Masses 1 and 10 with charges 1 and 3 in a 3D trap, at coupling 0.2

In the 3D continuum (ħ = 1), with no exchange symmetry imposed,
H = p₁²/2 + p₂²/20 + r₁²/2 + 3r₂²/2 + 0.6/r₁₂.
Bound the lowest energy E.

Final and intermediate bounds are rounded outwards (lower ones down, upper ones up), with their coefficients rounded in the safe direction. Gaps come from the printed bounds.

1. No repulsion. Dropping the positive repulsion leaves independent oscillators, so E ≥ (3/2)(1 + √30/10) ≥ 2.3215.

2. Tangents. By convexity in r², g/r ≥ 3g/(2d) − gr²/(2d³):
d = 1.4: 0.6/r₁₂ ≥ 0.64285 − 0.219r₁₂²/2
The potential is then at least 0.64285 + Σ Kᵢⱼrᵢ·rⱼ/2, with K = [0.781, 0.219; 0.219, 2.781].

3. A sum of squares. For symmetric B and the mass matrix M, Σ ‖(∇ⱼ + (Br)ⱼ)ψ‖²/(2mⱼ) ≥ 0 says that the kinetic energy plus r·BM⁻¹Br/2 is at least (3/2)Σ Bᵢᵢ/mᵢ. B = [0.87, 0.16; 0.16, 5.24] leaves
K − BM⁻¹B = [0.02154, −0.00404; −0.00404, 0.00964],
which is diagonally dominant, hence nonnegative. Dropping it, E ≥ 0.64285 + (3/2)(0.87 + 5.24/10) ≥ 2.7338.

4. A Gaussian trial state. In exp(−r·Cr/20), ⟨pᵢ²⟩ = 0.15Cᵢᵢ, and each Cartesian component has the covariance 5C⁻¹. A component of rᵢⱼ has the variance σ² = 5(C⁻¹ᵢᵢ + C⁻¹ⱼⱼ − 2C⁻¹ᵢⱼ), and ⟨1/rᵢⱼ⟩ = √(2/π)/σ. Take C = [9, 2; 2, 52], whose leading minors are 9, 464, with C⁻¹ = [52, −2; −2, 9]/464.
Kinetic energy: 0.075(9 + 52/10) = 1.065
Trap: (15/2)(52 + 3·9)/464 ≤ 1.27694
Repulsion: √(185.6/π)·(0.6/√65) ≤ 0.57202
So E ≤ 1.065 + 1.27694 + 0.57202 ≤ 2.9140.

Result: 2.7338 ≤ E ≤ 2.9140. The gap is 30.4% of the trial energy's rise above step 1, 0.5925.

Second case. With no exchange symmetry imposed,
H = p₁²/2 + p₂²/20 + r₁²/2 + 3r₂²/2 + 1.5/r₁₂.

1. No repulsion. Dropping the positive repulsion leaves independent oscillators, so E ≥ (3/2)(1 + √30/10) ≥ 2.321.

2. Tangents. By convexity in r², g/r ≥ 3g/(2d) − gr²/(2d³):
d = 1.6: 1.5/r₁₂ ≥ 1.4062 − 0.367r₁₂²/2
The potential is then at least 1.4062 + Σ Kᵢⱼrᵢ·rⱼ/2, with K = [0.633, 0.367; 0.367, 2.633].

3. A sum of squares. B = [0.78, 0.28; 0.28, 5.04] leaves
K − BM⁻¹B = [0.01676, 0.00748; 0.00748, 0.01444],
which is diagonally dominant, hence nonnegative. Dropping it, E ≥ 1.4062 + (3/2)(0.78 + 5.04/10) ≥ 3.332.

4. A Gaussian trial state. Take C = [7, 4; 4, 49], whose leading minors are 7, 327, with C⁻¹ = [49, −4; −4, 7]/327.
Kinetic energy: 0.075(7 + 49/10) = 0.8925
Trap: (15/2)(49 + 3·7)/327 ≤ 1.6056
Repulsion: √(130.8/π)·(1.5/√64) ≤ 1.2099
So E ≤ 0.8925 + 1.6056 + 1.2099 = 3.708.

Result: 3.332 ≤ E ≤ 3.708. The gap is 27.1% of the trial energy's rise above step 1, 1.387.

Third case. With no exchange symmetry imposed,
H = p₁²/2 + p₂²/20 + r₁²/2 + 3r₂²/2 + 3/r₁₂.

1. No repulsion. As in the last case.

2. Tangents. By convexity in r², g/r ≥ 3g/(2d) − gr²/(2d³):
d = 1.8: 3/r₁₂ ≥ 2.5 − 0.515r₁₂²/2
The potential is then at least 2.5 + Σ Kᵢⱼrᵢ·rⱼ/2, with K = [0.485, 0.515; 0.515, 2.485].

3. A sum of squares. B = [0.67, 0.45; 0.45, 4.77] leaves
K − BM⁻¹B = [0.01585, −0.00115; −0.00115, 0.00721],
which is diagonally dominant, hence nonnegative. Dropping it, E ≥ 2.5 + (3/2)(0.67 + 4.77/10) ≥ 4.220.

4. A Gaussian trial state. Take C = [6, 5; 5, 46], whose leading minors are 6, 251, with C⁻¹ = [46, −5; −5, 6]/251.
Kinetic energy: 0.075(6 + 46/10) = 0.795
Trap: (15/2)(46 + 3·6)/251 ≤ 1.9124
Repulsion: √(100.4/π)·(3/√62) ≤ 2.1539
So E ≤ 0.795 + 1.9124 + 2.1539 ≤ 4.862.

Result: 4.220 ≤ E ≤ 4.862. The gap is 25.3% of the trial energy's rise above step 1, 2.541.